Closed-form bounds for hexaphene in the Hubbard model

The molecule is C₂₆H₁₆, with the SMILES c1ccc2cc3cc4c(ccc5cc6ccccc6cc54)cc3cc2c1. Its 26 carbons, numbered in that order, have one π orbital each, and the 31 bonds are 1–2–…–21, 22–23–24–25–26, 1–26, 4–25, 6–23, 8–21, 9–22, 12–21 and 14–19. The Hamiltonian is H = −t Σ hᵢⱼ + U Σ nᵢ↑nᵢ↓, where hᵢⱼ = Σσ (c†ᵢσ cⱼσ + h.c.) hops along a bond. Here t = 1 and U = 8, so energies are in units of t.

We bracket E₀, the lowest energy of this finite lattice model with 26 π electrons, from the bond graph and its spectrum. Working figures are rounded, while bounds come from interval arithmetic.

Bounds are rounded outwards (lower ones down, upper ones up), and working figures to the nearest. Gaps and percentages come from the printed bounds.

The graph is bipartite, with the 13 atoms 1, 3, 5, 7, 9, 11, 13, 15, 17, 19, 21, 23 and 25 on one sublattice and 13 on the other, so by Lieb's theorem the ground state has spin 0. Its adjacency matrix A has no zero eigenvalues, and the eigenvalues are ±x, where y = x² solves y¹³ − 31y¹² + 419y¹¹ − … − 169 = 0. So x = 2.5296, 2.3618, 2.1333, 1.8341, 1.5345, 1.4791, 1.3616, 1.1897, 1.1271, 1, 0.8231, 0.4856 and 0.3357. Dropping the repulsion gives E₀ ≥ −2Σx ≥ −36.391.

Langer and Mattis's bound splits H − 52 by spin, into two copies of Tσ + 2Σsᵢ(nᵢσ − ½), where Tσ is one spin's hopping and sᵢ = 2nᵢ,−σ − 1 = ±1 is conserved. With s the diagonal matrix of those signs, each is at least −½tr√(A² + 4 − 2(As + sA)). Changing sign on one sublattice reverses only the last term, so by concavity it can be dropped:
E₀ ≥ 52 − tr√(A² + 4) ≈ 52 − 2(3.2247 + 3.0949 + 2.9242 + 2.7137 + 2.5209 + 2.4875 + 2.4195 + 2.3271 + 2.2957 + 2.2361 + 2.1628 + 2.0581 + 2.0280) = −12.9864, and the certified bound is E₀ ≥ −12.987.

Counting closed walks avoids the eigenvalues. From tr A² = 62, Jensen's inequality gives E₀ ≥ 52 − 26√(31/13 + 4) ≥ −13.697. The graph has 31 bonds, 46 two-bond paths, 67 three-bond paths, 10 three-armed stars and six 6-cycles, so tr A⁴ = 2×31 + 4×46 = 246 and tr A⁶ = 2×31 + 12×46 + 6×67 + 12×10 + 12×6 = 1208. The Gauss rule with these moments of y = x² has nodes at the roots of 638y² − 4039y + 3595, 1.0714 and 5.2593, with weights 17.8471 and 8.1529. It can only overestimate √(y + 4), whose fourth derivative is negative, so E₀ ≥ −13.000, which recovers 98% of the 0.710 that Jensen lost.

For upper bounds, let the two spins fill the negative levels of −A with opposite staggered potentials ±Δ. At Δ = 3.7, with ω = √(x² + Δ²), each eigenvalue ±x contributes −x²/ω to the hopping energy and Δ/ω to the total staggered moment.

x | eigenvalues | ω | x²/ω | Δ/ω
2.5296 | 2 | 4.4821 | 1.4277 | 0.8255
2.3618 | 2 | 4.3895 | 1.2708 | 0.8429
2.1333 | 2 | 4.2709 | 1.0656 | 0.8663
1.8341 | 2 | 4.1296 | 0.8146 | 0.8960
1.5345 | 2 | 4.0056 | 0.5878 | 0.9237
1.4791 | 2 | 3.9847 | 0.5490 | 0.9286
1.3616 | 2 | 3.9426 | 0.4702 | 0.9385
1.1897 | 2 | 3.8866 | 0.3642 | 0.9520
1.1271 | 2 | 3.8679 | 0.3284 | 0.9566
1.0000 | 2 | 3.8328 | 0.2609 | 0.9654
0.8231 | 2 | 3.7904 | 0.1787 | 0.9762
0.4856 | 2 | 3.7317 | 0.0632 | 0.9915
0.3357 | 2 | 3.7152 | 0.0303 | 0.9959

The hopping energy is −14.8228, and the moment per atom is m = 0.92762. Each atom's double occupancy is (1 − mᵢ²)/4, and uneven moments only lower the total, so this spin-density wave's repulsion is at most 52(1 − m²) ≈ 7.2551, and E₀ ≤ −7.567. A self-consistent unrestricted determinant reaches −7.577, with |n↑ − n↓| = 0.94 (1, 2, 3, 5, 7, 10, 11, 13, 15, 16, 17, 18, 20, 22, 24, 26) and 0.91 (4, 6, 8, 9, 12, 14, 19, 21, 23, 25) on the atoms in brackets.

A product of singlets puts the six-electron ground state on the hexagons {1, 2, 3, 4, 25, 26}, {6, 7, 8, 9, 22, 23} and {12, 13, 14, 19, 20, 21} (at most −2.0481 each) and the two-electron one on 10–11, 15–16 and 17–18 (4 − √20 = −0.4721 each), and leaves one electron on each of atoms 5 and 24. The other 10 bonds average to zero, so E₀ ≤ −7.560.

With the unrestricted determinant, −12.987 ≤ E₀ ≤ −7.577, a gap of 71% of that state's binding energy from separate atoms. Redoing the closed-form constructions at other U, with Δ retuned (to 0, the free determinant, for U ≤ 2), gives:

U | E₀ ≥ | ≤ spin-density wave | ≤ product of singlets | gap to the best of these
0.5 | −33.340 | −33.140 | −27.122 | 0.60%
1 | −30.663 | −29.890 | −24.487 | 2.6%
2 | −26.229 | −23.390 | −19.936 | 12%
4 | −19.947 | −14.202 | −13.491 | 40%
16 | −7.331 | −3.851 | −3.919 | 87%